Temple and Schur bounds for Fe₃ as a sulfide-bridged triangle

All 3 sites are Fe³⁺ (s = 5/2). H = Σ J Sᵢ·Sⱼ over 3 bonds (model values, cm⁻¹):
J = 250 on 1–3
J = 230 on 2–3
J = 180 on 1–2
Bound E(S), the lowest energy of total spin S, and find the ground state's spin.

Bounds are rounded outwards (lower ones down, upper ones up), and the squared elements w and the terms of Schur's sum are rounded up. Errors and differences come from the printed numbers.

With S(…) summing spins, H is H₀ = 180 S₁·S₂ + 230 S(1,2)·S₃ plus V = 20 S₁·S₃. If S(1,2) has spin a, H₀ has Kambe's levels ε = −25 a(a+1) + 115 S(S+1) − 2581.25. Also 20 S₁·S₃ ≥ −20×(5/2)×(5/2 + 1) = −175.

By Weyl, a sector's nth level is at least its nth ε − 175; ρ is this bound for n = 2. Its first Kambe state has ⟨H⟩ = η ≥ E, where each bond of V adds J × projection factors × the dot product of the groups it joins. V's squared elements w to other states follow from 6j symbols, and only nonzero ones are listed. Temple gives E ≥ η − Σw/(ρ − η) if η < ρ. The Schur complement gives E ≥ L if L < ρ and Σ w/(ε − 175 − L) ≤ η − L.

S = 3/2, 4 multiplets: a = 4 at ε = −2650, 3 at −2450, 2 at −2300, 1 at −2200.
  η = −2650 + 20×(1/2)×(−25/2) = −2775, and ρ = −2625.
  To a = 3 at −2450: w = 20²×75/28 < 1072
  Temple: E ≥ −2775 − 1072/150 ≥ −2782.15.
  Schur: L = −2781.84 works, as 1072/156.84 ≤ 6.835 ≤ 6.84.

S = 1/2, 2 multiplets: a = 3 at ε = −2795, 2 at −2645.
  η = −2795 + 20×(1/2)×(−10) = −2895, and ρ = −2820.
  To a = 2 at −2645: w = 20²×27/16 = 675
  Temple: E ≥ −2895 − 675/75 ≥ −2904.00.
  Schur: L = −2903.13 works, as 675/83.13 ≤ 8.12 ≤ 8.13.

Diagonalization certifies −2779.4907 ≤ E(3/2) ≤ −2779.4906. Errors from that upper end, relative to η − E ≈ −2775 + 2779.4906 = 4.4906, with Schur and Ritz keeping the lowest Kambe states exactly:
  Weyl: ≥ −2825 (1013%)
  Temple: ≥ −2782.15 (59%)
  1 state: ≥ −2781.84 (52%), ≤ −2775 (100%)
  2 states: ≥ −2779.532 (0.92%), ≤ −2779.38 (2.5%)
  3 states: ≥ −2779.4913 (0.016%), ≤ −2779.4890 (0.036%)
Second-order perturbation theory, −2775 − 1072/200 ≈ −2780.36, is too low by 19% of η − E.

For other spins Weyl gives E(5/2) ≥ −2500 from a = 5, E(7/2) ≥ −1695 from a = 5, E(9/2) ≥ −660 from a = 5, and no less for the rest. So S = 1/2 is lowest, by between −2779.4907 + 2895 = 115.5093 and −2779.4906 + 2903.13 = 123.6394 cm⁻¹.